Casimir bounds for Ni₆Fe₂ as a triply bridged double cubane

Sites 1, 8 are Fe³⁺ (s = 5/2); sites 2…7 are Ni²⁺ (s = 1). H = Σ J Sᵢ·Sⱼ over 15 bonds (model values, cm⁻¹):
J = 30 on 1–2, 1–3, 1–4, 5–8, 6–8, 7–8
J = 12 on 2–7, 3–6, 4–5
J = −4 on 2–3, 2–4, 3–4, 5–6, 5–7, 6–7
Bound E₀, the lowest of its 26,244 energies, by splitting H into solvable pieces.

Bounds are rounded outwards (lower ones down, upper ones up). Gaps, the slack and its shares come from the printed numbers.

If H is a sum of pieces, E₀ is at least the sum of their lowest eigenvalues. S(A) sums the spins on the sites A, so S(A)² = Σ s(s+1) + 2Σ Sᵢ·Sⱼ. Two such spins of sizes a and b, coupled to c (written a ⊗ b → c), have S(A)·S(B) = [c(c+1) − a(a+1) − b(b+1)]/2. Images are under the 12 symmetries generated by (3 4)(5 6), (2 3)(6 7) and (1 8)(2 5)(3 6)(4 7).

Minimizing each bond, E₀ ≥ −6×30×1×(5/2 + 1) − 6×4×1×1 − 3×12×1×(1 + 1) = −726. That would need S₂·S(1,7) = −3.5 − 2 = −5.5, below its minimum −4.5.

A star is a site with some of its neighbours. A linear program shares the couplings among stars:
  24 S₁·S(2,3,4) ≥ −24×(5/2)×(3 + 1) = −240; likewise S₈·S(5,6,7)
  6 S₂·S(1,7) ≥ −6×1×(7/2 + 1) = −27; likewise S₃·S(1,6), S₄·S(1,5), S₅·S(4,8), S₆·S(3,8) and S₇·S(2,8)
  −4 S₂·S₃ ≥ −4×1×1 = −4; likewise S₂·S₄, S₃·S₄, S₅·S₆, S₅·S₇ and S₆·S₇
Pairs in several pieces get their full J: 24 + 6 = 30 on 1–2; 2×6 = 12 on 2–7 (and pairs equivalent by symmetry). So E₀ ≥ −2×240 − 6×27 − 6×4 = −666. Triangles and tetrahedra such as S(1,2,3,4)² gain nothing. Bicliques such as S(1,2)·S(3,4) gain nothing.

Any state's mean energy bounds E₀ from above. A collinear state with 2, 3, 4, 8 down satisfies every bond and gives −6×75 − 3×12 − 6×4 = −510. In a coupled state Sᵢ acts as gᵢS(A) (projection theorem), with g = 1 at first. Joining A to B adds the energy K times the product S(A)·S(B), where K = Σ J gᵢgⱼ over the bonds between them:
  Align S(2,3,4) to 3: g = 1/3, inner bonds −3×4×1 = −12.
  Align S(5,6,7) to 3: g = 1/3, inner bonds −3×4×1 = −12.
  S₁ with S(2,3,4), 5/2 ⊗ 3 → 1/2: product (0.75 − 8.75 − 12)/2 = −10, K = 3×30×(1/3) = 30, energy −300; g scales by (8.75 − 10)/0.75 = −5/3 and 8/3.
  S(1,2,3,4) with S₈, 1/2 ⊗ 5/2 → 3: product (12 − 0.75 − 8.75)/2 = 1.25, K = 0, energy 0; g scales by (0.75 + 1.25)/12 = 1/6 and 5/6.
  S(1,2,3,4,8) with S(5,6,7), 3 ⊗ 3 → 0: product (0 − 12 − 12)/2 = −12, K = 3×12×(4/27)×(1/3) + 3×30×(1/3)×(5/6) = 241/9, energy −964/3.
So E₀ ≤ −2×12 − 300 − 964/3 = −1936/3, with S = 0.

method | certified E₀ | relative gap to −649.89
15 bonds | ≥ −726.00 | 12%
+ 74 stars | ≥ −666.00 | 2.5%
+ 10 triangles and tetrahedra | ≥ −666.00 | 2.5%
+ 9 bicliques | ≥ −666.00 | 2.5%
+ mixtures of S(A)², S(B)², S(A)·S(B) (<0.1 s) | ≥ −666.00 | 2.5%
SDP, ⟨O†O⟩ ≥ 0 for O linear in the spins (6 moments, <0.1 s) | ≥ −873.00 | 34%
SDP, O quadratic (59 moments, <0.1 s) | ≥ −650.70 | 0.12%
collinear | ≤ −510.00 | 22%
coupled | ≤ −645.33 | 0.70%
diagonalization (blocks ≤ 595, 0.2 s) | −649.90 to −649.89 | 0

Uncertified ⟨Sᵢ·Sⱼ⟩, averaged over images, in the ground state (coupled state in brackets): −3.31 (−3.33) on 1–2, 1.00 (1.00) on 2–3, −0.84 (−0.59) on 2–7. The last split's slack, −649.89 + 666 = 16.11, divides among its pieces by how far their means in that state (from unrounded correlations) exceed their minima:
piece | mean | minimum | share with images
6 S₂·S(1,7) | −24.88 | −27 | 79%
24 S₁·S(2,3,4) | −238.35 | −240 | 20%
−4 S₂·S₃ | −3.981 | −4 | 1%

Diagonalization finds S = 0 for the ground state. It puts other total spins, led by 1, above −633.01, so at least 16.88 cm⁻¹ higher.